The 5fδ level of BH⁵⁺ at R = 1.5 bohr

An electron in ℝ³ has H = −½Δ − 5/r_A − 1/r_B in atomic units, with A and B fixed 1.5 apart. In ξ = (r_A+r_B)/1.5 and η = (r_B−r_A)/1.5, 5fδ has axial angular momentum m = 2, one node in ξ and one node in η. We enclose the 5fδ eigenvalue E.

Bounds are rounded outwards (lower ones down, upper ones up). Gaps and percentages come from the printed numbers, unless stated otherwise.

At R = 0 the level is the 5f state of charge 6, at −18/25. 4dδ and 5fδ never cross, so at large R they end at −25/32 (n = 4 on A) and −1/2 (n = 5 on A), 5fδ with parabolic numbers n₁ = 1, n₂ = 1. The united-atom series −18/25 estimates −0.7200, without proof.

With E = −(8/9)p², 2r_Ar_B(H−E) splits into
X = −∂(ξ²−1)∂ + 4/(ξ²−1) + p²(ξ²−1) − 9ξ on ξ > 1 and Y = −∂(1−η²)∂ + 4/(1−η²) + p²(1−η²) − 6η on |η| < 1.
Let α be X's second eigenvalue, and β Y's second. Both grow with p, and they cancel at the p of 5fδ. So any p and λ with α ≥ λ ≥ −β prove E ≥ −(8/9)p², and the reverse inequalities prove the reverse.

For a lower bound take p = 0.9 and λ = −12.5, and put ν = 9/2p = 5 and x = 1.8(ξ−1). Expand in Laguerre functions, f = x e^(−x/2) Σ cₖLₖ⁽²⁾(x), whose squared norms go as the binomials C(k+2,2). X is the diagonal 3.6(k+3/2) − ν(ν−1) − 9, plus D†D with D = x d/dx + x/2 − 4, minus 3.6/(x+3.6). D†D is a sum of squares that link neighbouring k. The last term is −1 plus more squares, since f²x/(x+3.6) is the minimum of (f−d)² + xd²/3.6 over a second series d with coefficients dₖ. Dropping the squares that reach k ≥ 4 can only lower X + 12.5. It leaves a diagonal tail ≥ 2.30 and this form, exact in the proof and rounded here:
−12.1c₀² − 25.5c₁² − 29.4c₂² − 13c₃² + (3c₀ + 3c₁)² + 3(2c₁ + 4c₂)² + 6(c₂ + 5c₃)² + (c₀ − d₀)² + 3(c₁ − d₁)² + 6(c₂ − d₂)² + 10(c₃ − d₃)² + 0.8333(d₀ − d₁)² + 3.333(d₁ − d₂)² + 8.333(d₂ − d₃)².
Gaussian elimination, here and below on the exact form, gives the pivots 1.83 (d₀), −2.65 (c₀), 6.87 (d₁), 26.1 (c₁), 15.9 (d₂), 7.54 (c₂), 13.4 (d₃), 27.5 (c₃). Each negative one counts an eigenvalue under λ, and with one negative pivot, α ≥ −12.5.

On series Σ (2l+1)uₗPₗ⁽²⁾(η) of associated Legendre functions, Y − 12.5 has the form Σ C(l+2,4)[(2l+1)(l²+l−18.5)uₗ² + 6(l+3)(uₗ−uₗ₊₁)² + 0.81(l+3)(l+4)(uₗ−uₗ₊₂)²/(2l+3)]. Dropping the squares that reach l ≥ 7 leaves a tail ≥ 37.5 and this symmetric 5×5 band matrix:
l | diagonal | to l+1 | to l+2 | pivot
2 | −29.03 | −30 | −3.471 | −29.0
3 | 1.4 | −180 | −18.9 | 32.4
4 | 1078 | −630 | −61.85 | 118
5 | 6756 | −1680 | – | 2187
6 | 23127 | – | – | 21145
With one negative pivot, β ≥ 12.5 and E ≥ −(8/9)(0.9)² ≥ −0.7200.

For an upper bound keep every square, but set the coefficients with k ≥ 4 or l ≥ 7 to zero, which can only raise α and β. At p = 0.895, λ = −12.6 and ν = 900/179, X + 12.6 gives
−12.28c₀² − 26.11c₁² − 30.73c₂² − 15.42c₃² + (3.028c₀ + 3c₁)² + 3(2.028c₁ + 4c₂)² + 6(1.028c₂ + 5c₃)² + 10(0.02793c₃)² + (c₀ − d₀)² + 3(c₁ − d₁)² + 6(c₂ − d₂)² + 10(c₃ − d₃)² + 0.8380(d₀ − d₁)² + 3.352(d₁ − d₂)² + 8.380(d₂ − d₃)² + 16.76d₃²,
with pivots 1.84 (d₀), −2.66 (c₀), 6.89 (d₁), 26.3 (c₁), 15.9 (d₂), 6.08 (c₂), 30.0 (d₃), −11.9 (c₃), so α < −12.6. Y − 12.6 gives Σ C(l+2,4)[(2l+1)(l²+l−18.6)uₗ² + 6(l+3)(uₗ−uₗ₊₁)² + 0.801025(l+3)(l+4)(uₗ−uₗ₊₂)²/(2l+3)]:
l | diagonal | to l+1 | to l+2 | pivot
2 | −29.57 | −30 | −3.433 | −29.6
3 | −2.309 | −180 | −18.69 | 28.1
4 | 1064 | −630 | −61.17 | −43.7
5 | 6873 | −1680 | – | 19653
6 | 27152 | – | – | 27217
With 2 negative pivots, β < 12.6 and E < −0.7120.

Keeping N Laguerre and L Legendre terms, and tuning p, gives these bounds on E. The spreads are the distances between the two bounds on α, and on β, at the true p.
N | L | α spread | β spread | lower | upper | gap/(−E) | time
0 | 0 | – | – | −1.47 | none | – | 6 ms
3 | 3 | 2 | 1 | −0.780 | −0.699 | 11% | 8 ms
4 | 5 | 6×10⁻⁶ | 0.002 | −0.716073 | −0.716012 | 0.0085% | 8 ms
4 | 7 | 6×10⁻⁶ | 2×10⁻⁷ | −0.71601380 | −0.71601358 | 3.1×10⁻⁵% | 7 ms
5 | 7 | 2×10⁻⁷ | 2×10⁻⁷ | −0.716013746 | −0.716013732 | 2.0×10⁻⁶% | 10 ms
The first row, with no squares, solves 10p + 4.5/p − 20.25/p² = 4. With long cuts but one whole group of squares omitted, the bound is −1.02 without 6(1−η) (42% too low), −0.998 without D†D (39% too low), −0.739 without p²(1−η²) (3.2% too low) and −0.737 without the differences of the dₖ (2.9% too low). The estimate −0.7200 was 0.56% too low.

Uncertified, the eigenfunctions of X and Y for 5fδ have ⟨ξ⟩ = 4.209, ⟨ξ²⟩ = 24.10, ⟨η⟩ = 0.017 and ⟨η²⟩ = 0.302. So ⟨1/r_A⟩ = (4/3)(4.209 + 0.017)/(24.10 − 0.302) = 0.237, ⟨1/r_B⟩ = (4/3)(4.209 − 0.017)/(24.10 − 0.302) = 0.235. Their unrounded values give ⟨−½Δ⟩ = 0.703 and, by the virial theorem, dE/dR = 0.0087.

Stretching BH⁵⁺ in 5fδ, cuts that reach a gap of 0.01% before rounding give:
R | p | N | L | E
0.8 | 0.48 | 6 | 5 | [−0.71958, −0.71957]
1.5 | 0.90 | 4 | 5 | [−0.71608, −0.71601]
2.5 | 1.5 | 4 | 6 | [−0.70231, −0.70226]
4 | 2.3 | 4 | 7 | [−0.67228, −0.67221]
6 | 3.4 | 4 | 9 | [−0.63600, −0.63597]
12 | 6.5 | 4 | 12 | [−0.57809, −0.57807]